The best shape of cluster for the Kondo–Heisenberg model on the zigzag ladder at n = 1

Spin-½ electrons move on an infinite one-dimensional lattice. Each site i also has a localized spin ½, labelled i′. The bonds are of two types:
  α (first neighbours): j–(j+1), with t = 1, J′ = 1
  β (second neighbours): j–(j+2), with t = 0.5, J′ = 0.25
Each site has four bonds.

  H = Σ_bonds [−t T_ij + J′ S_i′·S_j′] + Σ_sites J_K S_i·S_i′,

with T_ij = Σ_σ (c†_iσ c_jσ + h.c.), n_i = n_i↑ + n_i↓ and S_i the spin at i. Here J_K = 1. There is n = 1 electron per site, and e is the ground-state energy per site.

Which of these clusters of four sites gives the highest lower bound on e?
  (a) 0 1 3 5
  (b) 0 2 3 5
  (c) 0 1 3 4
  (d) 0 1 2 4
  (e) 0 1 2 3

Bounds are rounded outwards (lower ones down, upper ones up). Gaps come from the printed numbers.

Averaging a ground state over the lattice's symmetries keeps its energy and gives equivalent terms equal means. So if a cluster operator h has the same total coefficient, for each type of term, as one cell of H − μ Σ n_i, then e − μ = ⟨h⟩, which is at least the lowest level λ of h over all sectors of particle number and Sᶻ. Each bound has its own best μ, and a cluster's means refer to a mixture of the lowest states of h with the right density. A cell has one α bond and one β bond, so with the sites numbered as listed, equal weights are:
cluster | bonds | shape | weight of a bond (α, β) | of a site
(a) | α 12, β 23 34 | path | 1, 1/2 | 1/4
(b) | α 23, β 12 34 | path | 1, 1/2 | 1/4
(c) | α 12 34, β 23 | path | 1/2, 1 | 1/4
(d) | α 12 23, β 13 34 | triangle, one dangling site | 1/2, 1/2 | 1/4
(e) | α 12 23 34, β 13 24 | two triangles | 1/3, 1/2 | 1/4

Upper bounds come from trial states. Uncorrelated sites, filled at random so as to minimize just the on-site terms, have energy −0.75. A Fermi sea among frozen local spins (hardly any net spin) gives e ≤ −1.5001. Matrix-product states of bond dimension 16, 40 and 100 give e ≤ −1.7404, −1.7557 and −1.7591. A gap is the distance from a lower bound to −1.7591, relative to the energy −0.75 + 1.7591 = 1.0091 gained over the uncorrelated sites.

Each bound is at its best μ. N lists the particle numbers in one optimal mixture, with uncertified probabilities.
cluster | equal weights | optimized weights | gap | N | seconds
(a) | −3.4603 | −3.0320 | 126% | 4 | 0.4
(b) | −3.2503 | −3.0301 | 126% | 4 | 0.1
(c) | −3.0333 | −3.0301 | 126% | 4 | 0.1
(d) | −2.4934 | −2.0693 | 31% | 4 | 0.5
(e) | −2.1327 | −1.9151 | 15% | 4 | 0.3

Cluster (e) is best either way. Here a cluster with more bonds always gives the better optimized bound. Reweighting helps (a) most, by 0.4283.

The weights of (a), at μ = 0, round to
  h = −T_12 − 0.5 T_23 + 0.21 S_1·S_1′ + 0.8 S_2·S_2′ − 0.01 S_3·S_3′ + S_1′·S_2′ + 0.25 S_2′·S_3′.
With 0, 1, 2, … electrons the lowest levels are about −0.76, −1.94, −3.032, −3.032, −3.032, −3.032, −3.032, −1.94, −0.76. The proved minimum gives e ≥ −3.0324. A separate certificate, not shown, has less rounded coefficients, and its own minimum over all particle numbers gives −3.0320.

The weights of (d), at μ = 1.21, round to
  h = −0.46 T_12 − 0.54 T_23 − 0.43 T_13 − 0.07 T_34 + 0.05 S_1·S_1′ + 0.69 S_2·S_2′ + 0.26 S_3·S_3′ + 0.49 S_1′·S_2′ + 0.51 S_2′·S_3′ + 0.26 S_1′·S_3′ − 0.01 S_3′·S_4′ − 0.37 n_1 − 0.48 n_2 − 0.37 n_3 + 0.01 n_4.
The levels are about −0.44, −1.85, −3.21, −3.281, −3.282, −3.282, −3.257, −3.10, −2.86. The proved minimum gives e ≥ −3.2825 + 1.21 = −2.0725. A separate certificate with less rounded coefficients gives −2.0693.

For (e), at μ = 0.89, h is the sum over rows of the coefficient times the average of the operators.
operators | equal share | mean at equal shares (uncertified) | optimized coefficient, rounded
T_ij on α bonds, total −1:
  T_12, T_34 | 2/3 | 1.43 | −0.52
  T_23 | 1/3 | 1.13 | −0.48
S_i·S_i′, total 1:
  S_1·S_1′, S_4·S_4′ | 1/2 | −0.13 | 0.03
  S_2·S_2′, S_3·S_3′ | 1/2 | −0.08 | 0.97
S_i′·S_j′ on α bonds, total 1:
  S_1′·S_2′, S_3′·S_4′ | 2/3 | −0.70 | 0.48
  S_2′·S_3′ | 1/3 | −0.12 | 0.52
n_i, total −0.89:
  n_1, n_4 | 1/2 | 1.27 | 0
  n_2, n_3 | 1/2 | 0.73 | −0.89
The terms that leave no choice add −0.5(T_13 + T_24)/2 + 0.25(S_1′·S_3′ + S_2′·S_4′)/2.
The levels are about −0.44, −1.63, −2.792, −2.799, −2.805, −2.785, −2.71, −2.46, −2.22. The proved minimum gives e ≥ −2.8055 + 0.89 = −1.9155. A separate certificate with less rounded coefficients gives −1.9151. Equal weights let ⟨S_2′·S_3′⟩ exceed ⟨S_1′·S_2′⟩ by 0.58, and the optimum brings both to about −0.45.

The gap 0.1560 of (e) splits among the terms of H by the difference of their uncertified means:
term | coefficient per site | mean in the bound | in the best trial state | part of the gap
T_ij on α bonds | −1 | 1.3009 | 1.1636 | 0.1373
T_ij on β bonds | −0.5 | 0.1237 | 0.0530 | 0.0354
S_i·S_i′ | 1 | −0.1562 | −0.2125 | −0.0563
S_i′·S_j′ on α bonds | 1 | −0.4459 | −0.3886 | 0.0573
S_i′·S_j′ on β bonds | 0.25 | 0.1994 | 0.1282 | −0.0178
These approximate parts add up to 0.1559.

Two shapes can share H, each adding its own λ. Pairing (e) with (a), (b), (c) or (d) gains nothing at this precision.

Result: −1.9151 ≤ e ≤ −1.7591, a gap of 15%. The lower bound comes from the separate certificate for cluster (e). The best mean-field energy found, −1.5001, is too high by 0.2590 to 0.4150.

With J_K and J′ tripled, the optimized bounds become (a) −4.7390, (b) −4.7287, (c) −4.7288, (d) −3.4239 and (e) −3.1905, so the lead is unchanged.